Is there a gap in a weighted Motzkin chain?

Each site of an infinite chain has the states |0⟩, |u⟩, |d⟩, and H = Σhᵢ, where hᵢ acts on 2 consecutive sites as P₁ + P₂ + P₃ + P₄, with orthogonal projectors on
P₁: |0u⟩ − 2|u0⟩
P₂: |d0⟩ − 4|0d⟩
P₃: |00⟩ − 3|ud⟩
P₄: |du⟩
Bound Δ, the infimum of the positive spectrum over all finite defects and domain walls between zero-energy states.

All bounds are rounded outwards (lower ones down, upper ones up). The percentage width comes from the printed bounds, as does the percentage after “at least”, which is rounded down.

The moves conserve the count N(u) − N(d). Up to period 3, the repeating patterns on which no term acts are u and d.

Upper bounds. H maps a finite defect in such patterns only to other shapes and positions of it, and any positive level among these is at least Δ (z is the Bloch phase per step, tried at ±1). A search of hundreds of defects for low levels gave these examples:
- …ddd uuu… cannot move. On it H = 1.
- …ddd 0 ddd… only hops, in steps of 1. On it 17H = 17 − 4z − 4z⁻¹. At z = 1 this is 9/17.
- …uuu 0 uuu… only hops, in steps of 1. On it 5H = 5 − 2z − 2z⁻¹. At z = 1 this is 1/5.
- …ddd 00 uuu… reaches more than 1000 shapes. Keeping 3, 10, 40, 200, 1000 of them, always adding the narrowest neighbour (widths up to 3, 4, 6, 13, 27), and minimizing ⟨H²⟩/⟨H⟩, which ignores zero modes, gives Δ ≤ 0.876, 0.290, 0.0870, 0.0841, 0.0841.

On 3 sites, h₁+h₂ splits the strings on which it acts into connected classes:
000 0ud u0d ud0: [[34,−51,0,−51], [−51,187,−68,0], [0,−68,296,−40], [−51,0,−40,163]]/170, characteristic polynomial 8500x⁴ − 34000x³ + 42535x² − 17070x + 36, eigenvalues 0.00212, 0.989, 1.01, 2.00
00u 0u0 u00 uud udu: [[3,−4,0,0,−3], [−4,10,−4,0,0], [0,−4,9,−3,0], [0,0,−3,9,0], [−3,0,0,0,19]]/10, characteristic polynomial (x − 1)(625x⁴ − 2500x³ + 3025x² − 1050x + 36), eigenvalues 0.0384, 0.515, 1, 1.49, …
00d 0d0 udd d00 dud: [[177,−40,−51,0,0], [−40,170,0,−40,0], [−51,0,153,0,0], [0,−40,0,27,−51], [0,0,0,−51,323]]/170, characteristic polynomial (x − 1)(7225x⁴ − 28900x³ + 35725x² − 13650x + 576), eigenvalues 0.0480, 0.614, 1, 1.39, …
0uu u0u uu0: [[1,−2,0], [−2,5,−2], [0,−2,4]]/5, eigenvalues 0, 3/5, 7/5
0du d0u du0: [[165,−20,0], [−20,22,−34], [0,−34,153]]/85, characteristic polynomial (x − 2)(85x² − 170x + 21), eigenvalues (85 − 8√85)/85, (85 + 8√85)/85, 2
0dd d0d dd0: [[16,−4,0], [−4,17,−4], [0,−4,1]]/17, eigenvalues 0, 13/17, 21/17
duu (and 1 more with this spectrum): 1

Lower bounds. Let εₘ be the least nonzero level of m consecutive terms with open ends. Terms more than 1 apart commute, so their products are ≥ 0, and ‖h‖ ≤ 1. Squaring the block and adding its translates, as Knabe did, then gives Δ ≥ (mεₘ − 1)/(m − 1), which no length below makes positive. More flexibly, a semidefinite program makes Σᵢⱼhᵢhⱼ/(m − |i − j|) − γΣhᵢ/m + Y⊗1 − 1⊗Y ≥ 0 on the block, where Y acts on the excited states of m − 1 terms, within each class of strings that they connect. Over all translates Y cancels and only distant products are missing, so H² ≥ γH and Δ ≥ γ.
m | largest matrix | εₘ ≥ | in the class of | unknowns in Y | γ | seconds
2 | 5 | 0.00212 | 000 | 4 | fails (≈ −0.91) | 0.03
3 | 12 | 0.00989 | 0000 | 54 | fails (≈ −0.021) | 0.04
4 | 30 | 0.0177 | 00000 | 371 | 0.0402 | 0.2
5 | 76 | 0.0252 | 000000 | 2625 | 0.0631 | 5
6 | 196 | 0.0326 | 0000000 | – | not run | 0.2

What mattered at m = 4. Each version of that inequality is limited by a worst block state (uncertified), whose products at distance 0, 1, … add up to about the best γ, in units of its energy. With Y = 0 it has 46, 50, 4, <1% of its energy on successive terms, whereas Y forces equal shares.
version | % of its energy in the leading parts of h | products by distance | γ
Y = 0 | P₃: 50, P₄: 48, P₁: 2 | 1.000, −1.283, ≈0, ≈0 | none
no products beyond distance 1 | P₄: 37, P₃: 32, P₁: 19, P₂: 12 | 1.000, −1.265 | none
full | P₄: 42, P₃: 30, P₁: 20, P₂: 8 | 1.0000, −1.1907, 0.2135, 0.0175 | 0.0402

So 0.0631 ≤ Δ ≤ 0.0841, a width of 25% of the upper bound. The level ε₆ ≤ 0.0327, with 6, 19, 25, 24, 19, 7% of its energy on successive terms, lies at least 48% below Δ: the ends put it inside the bulk gap.